Bounding H² instead of H: seven Pauli strings on three qubits

Each site has a spin ½ with Pauli matrices X, Y, Z, and a string is a product of these. Enclose the lowest eigenvalue E₀ of
  (a) H = Y₃ + Z₁X₂ − X₁Z₂ − Z₁Z₂ − Y₁Z₃ − X₂X₃ − Z₂Z₃
  (b) H = 2Y₃ + 2Z₁X₂ − X₁Z₂ + 3Z₁Z₂ − 2Y₁Z₃ + 2X₂X₃ + 3Z₂Z₃
  (c) H = −3Y₃ + 3Z₁X₂ + X₁Z₂ + Z₁Z₂ − 3Y₁Z₃ − 2X₂X₃ − 2Z₂Z₃

Bounds are rounded outwards (lower ones down, upper ones up). Percentages come from the rounded numbers as printed.

(a) A sum Σ aP of mutually anticommuting strings squares to Σ a², so it is at least −√(Σ a²). Splitting the terms into such groups,
  −X₁Z₂ − Z₁Z₂ − X₂X₃ − Y₁Z₃ ≥ −√(1 + 1 + 1 + 1) = −2
  −Z₂Z₃ + Y₃ ≥ −√(1 + 1) = −√2
  Z₁X₂ ≥ −1
and E₀ ≥ −3 − √2 ≥ −4.4143.

In H², only commuting pairs leave cross terms:
  2(Y₃)(Z₁X₂) = 2Z₁X₂Y₃
  2(Y₃)(−X₁Z₂) = −2X₁Z₂Y₃
  2(Y₃)(−Z₁Z₂) = −2Z₁Z₂Y₃
  2(Z₁X₂)(−X₁Z₂) = −2Y₁Y₂
  2(Z₁X₂)(−X₂X₃) = −2Z₁X₃
  2(−X₁Z₂)(−Z₂Z₃) = 2X₁Z₃
  2(−Z₁Z₂)(−Z₂Z₃) = 2Z₁Z₃
  2(−Y₁Z₃)(−Z₂Z₃) = 2Y₁Z₂
  2(−X₂X₃)(−Z₂Z₃) = −2Y₂Y₃
So H² = 7 + 2Z₁X₂Y₃ − 2X₁Z₂Y₃ − 2Z₁Z₂Y₃ − 2Y₁Y₂ − 2Z₁X₃ + 2X₁Z₃ + 2Z₁Z₃ + 2Y₁Z₂ − 2Y₂Y₃.

Grouping again,
  2Y₁Z₂ − 2Y₁Y₂ + 2X₁Z₃ ≤ √(4 + 4 + 4) = 2√3
  −2Z₁X₃ + 2Z₁Z₃ + 2Z₁X₂Y₃ − 2Z₁Z₂Y₃ − 2Y₂Y₃ ≤ √(4 + 4 + 4 + 4 + 4) = 2√5
  −2X₁Z₂Y₃ ≤ 2
Thus H² ≤ 9 + 2√3 + 2√5 and E₀ ≥ −4.1154.

For an upper bound, take the state (unnormalized, with Z = 1 on ↑):
  (2 + 5i)|↑↑↑⟩ + (2 − 2i)|↑↑↓⟩ − 2i|↑↓↑⟩ + (−2 + 3i)|↑↓↓⟩ + (1 + 3i)|↓↑↑⟩ + 2|↓↑↓⟩ + (1 + 3i)|↓↓↑⟩ + 6|↓↓↓⟩ on sites 1, 2 and 3, with ⟨Y₃⟩ = ⟨Z₁X₂⟩ = −14/19, ⟨X₁Z₂⟩ = 13/19, ⟨Y₁Z₃⟩ = 17/57, ⟨Z₁Z₂⟩ = 26/57, ⟨X₂X₃⟩ = 23/57, ⟨Z₂Z₃⟩ = 31/57
This gives ⟨H⟩ = −14/19 − 14/19 − 13/19 − 26/57 − 17/57 − 23/57 − 31/57 = −220/57 ≤ −3.8596.

Hence −4.1154 ≤ E₀ ≤ −3.8596, a gap of 6.6% of the trial energy's depth below the spectrum's mean (at 0). Numerically (uncertified) E₀ ≈ −3.8983, so the lower bound has 85% of the slack.

(b) Grouping the terms,
  −X₁Z₂ + 3Z₁Z₂ + 2X₂X₃ − 2Y₁Z₃ ≥ −√(1 + 9 + 4 + 4) = −3√2
  3Z₂Z₃ + 2Y₃ ≥ −√(9 + 4) = −√13
  2Z₁X₂ ≥ −2
and E₀ ≥ −2 − 3√2 − √13 ≥ −9.8482.

The cross terms are
  2(2Y₃)(2Z₁X₂) = 8Z₁X₂Y₃
  2(2Y₃)(−X₁Z₂) = −4X₁Z₂Y₃
  2(2Y₃)(3Z₁Z₂) = 12Z₁Z₂Y₃
  2(2Z₁X₂)(−X₁Z₂) = −4Y₁Y₂
  2(2Z₁X₂)(2X₂X₃) = 8Z₁X₃
  2(−X₁Z₂)(3Z₂Z₃) = −6X₁Z₃
  2(3Z₁Z₂)(3Z₂Z₃) = 18Z₁Z₃
  2(−2Y₁Z₃)(3Z₂Z₃) = −12Y₁Z₂
  2(2X₂X₃)(3Z₂Z₃) = −12Y₂Y₃
So H² = 35 + 8Z₁X₂Y₃ − 4X₁Z₂Y₃ + 12Z₁Z₂Y₃ − 4Y₁Y₂ + 8Z₁X₃ − 6X₁Z₃ + 18Z₁Z₃ − 12Y₁Z₂ − 12Y₂Y₃.

Grouping again,
  −12Y₁Z₂ + 8Z₁X₃ + 18Z₁Z₃ + 12Z₁Z₂Y₃ − 12Y₂Y₃ ≤ √(144 + 64 + 324 + 144 + 144) = 2√205
  −6X₁Z₃ − 4X₁Z₂Y₃ ≤ √(36 + 16) = 2√13
  −4Y₁Y₂ + 8Z₁X₂Y₃ ≤ 12 (term by term)
Thus H² ≤ 47 + 2√13 + 2√205 and E₀ ≥ −9.1021.

For an upper bound, take the state:
  (1 − i)|↑↑↑⟩ − 3i|↑↑↓⟩ + (−4 + 4i)|↑↓↑⟩ + (1 + 2i)|↑↓↓⟩ + (1 − 2i)|↓↑↑⟩ − 6|↓↑↓⟩ + (1 − 2i)|↓↓↑⟩ − |↓↓↓⟩ on sites 1, 2 and 3, with ⟨Y₃⟩ = −58/95, ⟨X₁Z₂⟩ = 32/95, ⟨Y₁Z₃⟩ = 2/5, ⟨Z₁X₂⟩ = −10/19, ⟨Z₁Z₂⟩ = −61/95, ⟨X₂X₃⟩ = −8/19, ⟨Z₂Z₃⟩ = −69/95
This gives ⟨H⟩ = 2·(−58/95) + 2·(−10/19) − 32/95 + 3·(−61/95) − 2·(2/5) + 2·(−8/19) + 3·(−69/95) = −794/95 ≤ −8.3578.

Hence −9.1021 ≤ E₀ ≤ −8.3578, a gap of 8.9% of the trial energy's depth below the spectrum's mean (at 0). Numerically E₀ ≈ −8.4099, so the lower bound has 93% of the slack.

(c) Grouping the terms,
  3Z₁X₂ − 2Z₂Z₃ ≥ −√(9 + 4) = −√13
  X₁Z₂ + Z₁Z₂ ≥ −√(1 + 1) = −√2
  −2X₂X₃ − 3Y₁Z₃ − 3Y₃ ≥ −√(4 + 9 + 9) = −√22
and E₀ ≥ −√2 − √13 − √22 ≥ −9.7102.

The cross terms are
  2(−3Y₃)(3Z₁X₂) = −18Z₁X₂Y₃
  2(−3Y₃)(X₁Z₂) = −6X₁Z₂Y₃
  2(−3Y₃)(Z₁Z₂) = −6Z₁Z₂Y₃
  2(3Z₁X₂)(X₁Z₂) = 6Y₁Y₂
  2(3Z₁X₂)(−2X₂X₃) = −12Z₁X₃
  2(X₁Z₂)(−2Z₂Z₃) = −4X₁Z₃
  2(Z₁Z₂)(−2Z₂Z₃) = −4Z₁Z₃
  2(−3Y₁Z₃)(−2Z₂Z₃) = 12Y₁Z₂
  2(−2X₂X₃)(−2Z₂Z₃) = −8Y₂Y₃
So H² = 37 − 18Z₁X₂Y₃ − 6X₁Z₂Y₃ − 6Z₁Z₂Y₃ + 6Y₁Y₂ − 12Z₁X₃ − 4X₁Z₃ − 4Z₁Z₃ + 12Y₁Z₂ − 8Y₂Y₃.

Grouping again,
  12Y₁Z₂ + 6Y₁Y₂ − 4X₁Z₃ ≤ √(144 + 36 + 16) = 14
  −12Z₁X₃ − 4Z₁Z₃ − 18Z₁X₂Y₃ − 6Z₁Z₂Y₃ − 8Y₂Y₃ ≤ √(144 + 16 + 324 + 36 + 64) = 2√146
  −6X₁Z₂Y₃ ≤ 6
Thus H² ≤ 57 + 2√146 and E₀ ≥ −9.0093.

For an upper bound, take the state:
  (2 + 5i)|↑↑↑⟩ + (−3 + i)|↑↑↓⟩ + (−2 − 3i)|↑↓↑⟩ + 7|↑↓↓⟩ + (−5 − 4i)|↓↑↑⟩ + (2 − 3i)|↓↑↓⟩ + (−2 − 3i)|↓↓↑⟩ + (2 − 6i)|↓↓↓⟩ on sites 1, 2 and 3, with ⟨Y₃⟩ = 79/104, ⟨X₁Z₂⟩ = −33/52, ⟨Y₁Z₃⟩ = 1/2, ⟨Z₁X₂⟩ = −21/26, ⟨Z₁Z₂⟩ = −3/26, ⟨X₂X₃⟩ = 9/26, ⟨Z₂Z₃⟩ = 55/104
This gives ⟨H⟩ = −3·(79/104) + 3·(−21/26) − 33/52 − 3/26 − 3·(1/2) − 2·(9/26) − 2·(55/104) = −905/104 ≤ −8.7019.

Hence −9.0093 ≤ E₀ ≤ −8.7019, a gap of 3.5% of the trial energy's depth below the spectrum's mean (at 0). Numerically E₀ ≈ −8.7375, so the lower bound has 88% of the slack.